Sums of squares for the gap of a 5-state chain with a matrix-product ground state

On an infinite chain with the states |0⟩, |1⟩, |2⟩, |3⟩, |4⟩, Ω has amplitudes ⋯A(s₁)A(s₂)⋯, where
A(0) = [[0,0,1], [1,0,0], [0,1,0]]
A(1) = [[2,0,0], [0,−1,0], [0,0,1]]
A(2) = [[0,2,0], [0,0,1], [1,0,0]]
A(3) = [[0,0,1], [1,0,0], [0,−1,0]]
A(4) = [[0,0,2], [−1,0,0], [0,−1,0]]
In H = Σhᵢ, each h projects 2 adjacent sites on the kernel of their density matrix in Ω. Bound the bulk gap Δ.

All bounds are rounded outwards (lower ones down, upper ones up). The percentage width comes from the printed bounds.

The entries of A(s₁)A(s₂) give the 2-site states that occur in Ω:
(1,1): |02⟩ + 4|11⟩ + 2|20⟩ + 2|23⟩ − 2|24⟩ + |32⟩ + 2|42⟩
(1,2): |00⟩ − |03⟩ − |04⟩ + 4|12⟩ − 2|21⟩ + |30⟩ − |33⟩ − |34⟩ + 2|40⟩ − 2|43⟩ − 2|44⟩
(1,3): |01⟩ + 2|10⟩ + 2|13⟩ + 4|14⟩ + 2|22⟩ + |31⟩ + 2|41⟩
(2,1): 2|01⟩ − |10⟩ − |13⟩ + |14⟩ + |22⟩ + 2|31⟩ − 2|41⟩
(2,2): 2|02⟩ + |11⟩ + |20⟩ − |23⟩ − |24⟩ + 2|32⟩ − 2|42⟩
(2,3): |00⟩ + |03⟩ + 2|04⟩ − |12⟩ + |21⟩ + |30⟩ + |33⟩ + 2|34⟩ − |40⟩ − |43⟩ − 2|44⟩
(3,1): |00⟩ + |03⟩ − |04⟩ + |12⟩ + 2|21⟩ − |30⟩ − |33⟩ + |34⟩ − |40⟩ − |43⟩ + |44⟩
(3,2): −|01⟩ + |10⟩ − |13⟩ − |14⟩ + 2|22⟩ + |31⟩ + |41⟩
(3,3): |02⟩ + |11⟩ + |20⟩ + |23⟩ + 2|24⟩ − |32⟩ − |42⟩
They span 9 of 25 dimensions. Products of length 2 span all 3×3 matrices and 3 sites have exactly 9 zero-energy states. So on any longer stretch those differ only by their end indices, and Ω is the infinite chain's only one. The range of h, split into the parts P that it does not mix, is the orthogonal complement, spanned by these vectors:
P₁: |21⟩ + |30⟩ − |34⟩; |00⟩ − |03⟩ − |30⟩ + |33⟩; |00⟩ + |03⟩ + |40⟩ + |43⟩; |00⟩ + |04⟩ + |40⟩ + |44⟩; |00⟩ − |12⟩ − |33⟩ + |40⟩; |03⟩ + |04⟩ − |33⟩ − |34⟩; |00⟩ − |21⟩ + |30⟩ − |40⟩ + |44⟩; |03⟩ − |04⟩ − |12⟩ − |21⟩ − |43⟩
P₂: |01⟩ + |10⟩ − |13⟩ − |31⟩; 2|13⟩ − |14⟩ + |22⟩ − |41⟩; 2|01⟩ − |10⟩ − |14⟩ + 2|41⟩; |01⟩ + 2|10⟩ + 2|13⟩ − 2|14⟩ − 2|22⟩ + 3|31⟩
P₃: |02⟩ − |20⟩ + |24⟩ + |32⟩ + |42⟩; |11⟩ − 2|23⟩ + |24⟩ + |42⟩; 2|02⟩ − |11⟩ + |20⟩ − |23⟩ − |24⟩ − 2|32⟩ + |42⟩; 2|11⟩ − 2|20⟩ − |23⟩ − |24⟩ − 2|32⟩ − |42⟩

The transfer map E(X) = ΣA(s)XA(s)ᵀ is [[4,4,6], [3,1,1], [1,3,1]] on X₁₁,X₂₂,X₃₃ and [[−2,2,0], [1,−1,1], [2,−2,2]] on X₁₂,X₂₃,X₃₁ (likewise transposed). From x²(x − 8)(x² + 2x + 4)(x² + x − 4)² = 0 its top eigenvalue is λ = 8, with left eigenvector L = diag(1, 1, 1) and right R = diag(23, 11, 8). The next in modulus is −2.56, so the correlation length is 0.878.

One site has density matrix [[42,0,0,20,−18], [0,111,0,0,0], [0,0,75,0,0], [20,0,0,42,4], [−18,0,0,4,66]]/336. A single mode Σₓe^(ikx)(Oₓ − ⟨O⟩)Ω is orthogonal to Ω, so Δ is at most its energy f/S, where f and S are the Fourier sums over all x of ⟨O₀†HOₓ⟩ and of the connected Cₓ = ⟨O₀†Oₓ⟩. Cₓ and S come from unrounded values. The 9 best distinct bounds from the |s⟩⟨t|, with k the best multiple of π/2 or π/3 for each O:
O | ⟨O⟩ | C₀, C₁, C₂ | f | k | S | Δ ≤
|1⟩⟨0| | 0 | 1/8, −41/2688, 0.0204 | 0.1352 + 0.001659 cos k | π | 303/1456 | 0.642
|1⟩⟨2| | 0 | 25/112, −25/1344, 1/84 | 0.2475 − 0.01178 cos k | π | 0.2900 | 0.895
|1⟩⟨3| | 0 | 1/8, −41/2688, 0.00925 | 0.13517 − 0.024842 cos k | π | 0.17983 | 0.890
|2⟩⟨0| | 0 | 1/8, 19/672, 29/10752 | 0.1310 + 0.02798 cos k | 0 | 269/1428 | 0.844
|2⟩⟨1| | 0 | 37/112, −25/1344, 1/84 | 0.2997 + 0.01069 cos k | π | 0.3971 | 0.728
|2⟩⟨4| | 0 | 11/56, −43/1344, 1/192 | 0.1967 − 0.01316 cos k | π | 201/728 | 0.761
|4⟩⟨0| | −3/56 | 383/3136, −53/6272, −1/196 | 0.134 + 0.0127 cos k | 2π/3 | 0.140 | 0.912
|4⟩⟨1| | 0 | 37/112, 1/384, −0.00805 | 0.3025 − 0.009011 cos k | π/2 | 0.3453 | 0.877
|4⟩⟨2| | 0 | 25/112, −43/1344, 1/192 | 0.243 − 0.0314 cos k | π | 63/208 | 0.906
Optimizing a plane wave of one tensor B that replaces the A's on 1, 2, 3 sites (36, 180, 900 parameters, 6 s) gives Δ ≤ 0.179, 0.166, 0.165 at k = π.

Lower bounds. Let εₘ be the least nonzero level of m consecutive terms with open ends. Terms more than 1 apart commute, so their products are ≥ 0, and ‖h‖ ≤ 1. Squaring the block and adding its translates, as Knabe did, then gives Δ ≥ (mεₘ − 1)/(m − 1), which no length below makes positive. More flexibly, a semidefinite program makes Σᵢⱼhᵢhⱼ/(m − |i − j|) − γΣhᵢ/m + Y⊗1 − 1⊗Y ≥ 0 on the block, where Y acts on the excited states of m − 1 terms, within each class of strings that they connect. Over all translates Y cancels and only distant products are missing, so H² ≥ γH and Δ ≥ γ.
m | largest matrix | εₘ ≥ | unknowns in Y | γ | seconds
2 | 47 | 0.1158 | 56 | fails (≈ −0.30) | 0.06
3 | 219 | 0.1568 | 2322 | 0.150 | 5

What mattered at m = 3. Each version of that inequality is limited by a worst block state (uncertified), whose products at distance 0, 1, … add up to about the best γ, in units of its energy. With Y = 0 it has 21, 52, 27% of its energy on successive terms, whereas Y forces equal shares.
version | % of its energy in the leading parts of h | products by distance | γ
Y = 0 | P₁: 53, P₃: 32, P₂: 15 | 1.000, −1.273, 0.035 | none
no products beyond distance 1 | P₁: 51, P₃: 29, P₂: 20 | 1.000, −1.027 | none
full | P₁: 52, P₂: 31, P₃: 17 | 1.000, −0.897, 0.048 | 0.150
The best trial state puts 52, 32, 16% of its energy in P₁, P₂, P₃.

So 0.150 ≤ Δ ≤ 0.165, a width of 9.1% of the upper bound. A ring of 6 sites has gap 0.165 (uncertified).